¹³⁷Sn in the f7/2–p3/2–p1/2–h9/2–f5/2 shell model with a Gaussian force

¹³⁷Sn is modelled as five neutrons outside an inert ¹³²Sn core, in the finite basis of the orbits 1f7/2, 2p3/2, 2p1/2, 0h9/2 and 1f5/2 at ε = 0, 0.9, 1.4, 1.6 and 2 MeV. They interact only through the force v exp(−r₁₂²/(0.6 b)²), for oscillator orbitals of length b, with v = −48 MeV in spin singlets and 0 MeV in triplets. Bound the ground-state energy E, the lowest of 11,941 levels.

Bounds are rounded outwards (lower ones down, upper ones up). Gaps come from the printed numbers, and each set of other percentages is rounded to sum to 100%, counting any unlisted rest.

Some diagonal elements of the interaction V, in MeV:
f7/2–f7/2, J = 0, 2, 4, 6: −0.81, −0.25, −0.13, −0.08
f7/2–p3/2, J = 2…5: −0.42, −0.03, −0.14, 0
f7/2–p1/2, J = 3, 4: −0.01, −0.20
p3/2–p3/2, J = 0, 2: −0.70, −0.20
p3/2–p1/2, J = 1, 2: 0, −0.39
p1/2–p1/2, J = 0: −0.35
Between J = 0 pairs in f7/2, p3/2, p1/2, h9/2, f5/2, V ≈ [−0.81, −0.34, −0.24, −0.40, −0.70; −0.34, −0.70, −0.50, −0.22, −0.29; −0.24, −0.50, −0.35, −0.16, −0.21; −0.40, −0.22, −0.16, −0.92, −0.35; −0.70, −0.29, −0.21, −0.35, −0.61].

Average over all determinants of (f7/2)⁵. Pair counts times means of the unrounded V are 10·(−0.1498) for f7/2–f7/2. With Σε = 0, this centroid gives E ≤ −1.49.

H is the sum over 10 pairs of V + (ε₁ + ε₂)/4, whose lowest eigenvalues are at least −1.668 (J = 0), −0.826 (J = 2), −0.452 (J = 4) and −0.258 (J = 6). So E ≥ 10·(−1.668) ≥ −16.68. By Sasaki's bound one pair state holds at most (5 − 1)/2 = 2 pairs, so filling the multiplets gives E ≥ 2·(−1.668) + 8·(−0.826) ≥ −9.95.

Minimizing ⟨H⟩ over two-body density matrices that obey necessary conditions gives a lower bound. Coupled to good angular momentum, the matrix has 241 entries. D, Q and G require ⟨O†O⟩ ≥ 0 for O = aa, a†a† and a†a, and T1 and T2 require ⟨O†O + OO†⟩ ≥ 0 for a†a†a† and a†a†a, in blocks labelled by the rank of O. Where a row's optimum clearly violates a block not yet imposed, one is named.
conditions | blocks, largest size | E ≥ | gap | violated eigenvalue | time
D | 9, 11 | −16.68 | 1551% | G(1): −0.95 | 60 ms
DQ | 18, 11 | −16.68 | 1551% | G(1): −0.95 | 0.1 s
DG | 19, 20 | −3.03 | 67% | T2(3/2): −0.016 | 0.3 s
DQG | 28, 20 | −3.03 | 67% | T2(3/2): −0.016 | 0.4 s
+T1 | 40, 65 | −3.03 | 67% | T2(3/2): −0.016 | 3 s
+T2 | 53, 204 | −2.98 | 62% | – | 54 s
From above, Hartree–Fock (0.3 s) gives −1.74 and diagonalization (11,941 states, 0.6 s) gives −2.41. So −2.98 ≤ E ≤ −2.41 MeV, with the lower bound from the +T2 row, whose own certificate isn't printed. Gaps to that upper bound are shares of 0.92 MeV, the trial state's gain below the centroid.

In the trial state, the DQG certificate's squares make up its gap of 0.62 MeV (G 96%, D 4%). Of its 10 G blocks, these matter most. Listed, from unrounded values, are the lowest eigenvalue at the DQ optimum, the MeV lost if the block is dropped, its squares' value in the trial state, and the main transitions in its leading square.
block | eigenvalue | loss | value | transitions
(1) | −0.95 | 1.3 | 0.21 | 43% f5/2→f7/2, 13% h9/2→h9/2, 9% f7/2→f7/2
(3) | −0.95 | 0.44 | 0.19 | 17% f5/2→f5/2, 15% h9/2→h9/2, 15% h9/2→p3/2
(5) | −0.95 | 0.25 | 0.11 | 25% h9/2→h9/2, 18% h9/2→f5/2, 17% f5/2→f5/2
(2) | −0.74 | 0.041 | 0.04 | 39% f5/2→f7/2, 16% h9/2→f7/2, 15% p3/2→f7/2
(4) | −0.74 | 0.016 | 0.02 | 33% f5/2→f7/2, 33% h9/2→f7/2, 15% p1/2→f7/2

The orbits' occupations (uncertified), and the number of pairs in the fullest J = 0 state, with I the total spin:
optimum | f7/2 | p3/2 | p1/2 | h9/2 | f5/2 | pairs | ⟨I²⟩
DQ | 2.53 | 0.78 | 0.31 | 0.63 | 0.74 | 10.00 | −195.4
DQG | 4.42 | 0.24 | 0.07 | 0.11 | 0.16 | 1.69 | 0.0
+T1 | 4.42 | 0.24 | 0.07 | 0.11 | 0.16 | 1.69 | 0.0
+T2 | 4.43 | 0.24 | 0.06 | 0.10 | 0.16 | 1.73 | 0.1
Hartree–Fock | 4.94 | 0.05 | <0.001 | <0.001 | 0.01 | 0.49 | 15.9
diagonalization | 4.60 | 0.17 | 0.05 | 0.07 | 0.11 | 1.11 | 15.8
The +T2 optimum is still no state, as an odd number of nucleons has ⟨I²⟩ ≥ 3/4.

With ⟨H⟩ ≤ −2.41 added, the last rung proves that the lowest state has, on average, 3.01 to 5.00 nucleons in f7/2, 0.00 to 1.44 in p3/2, 0.00 to 0.70 in p1/2, 0.00 to 0.83 in h9/2 and 0.00 to 0.81 in f5/2.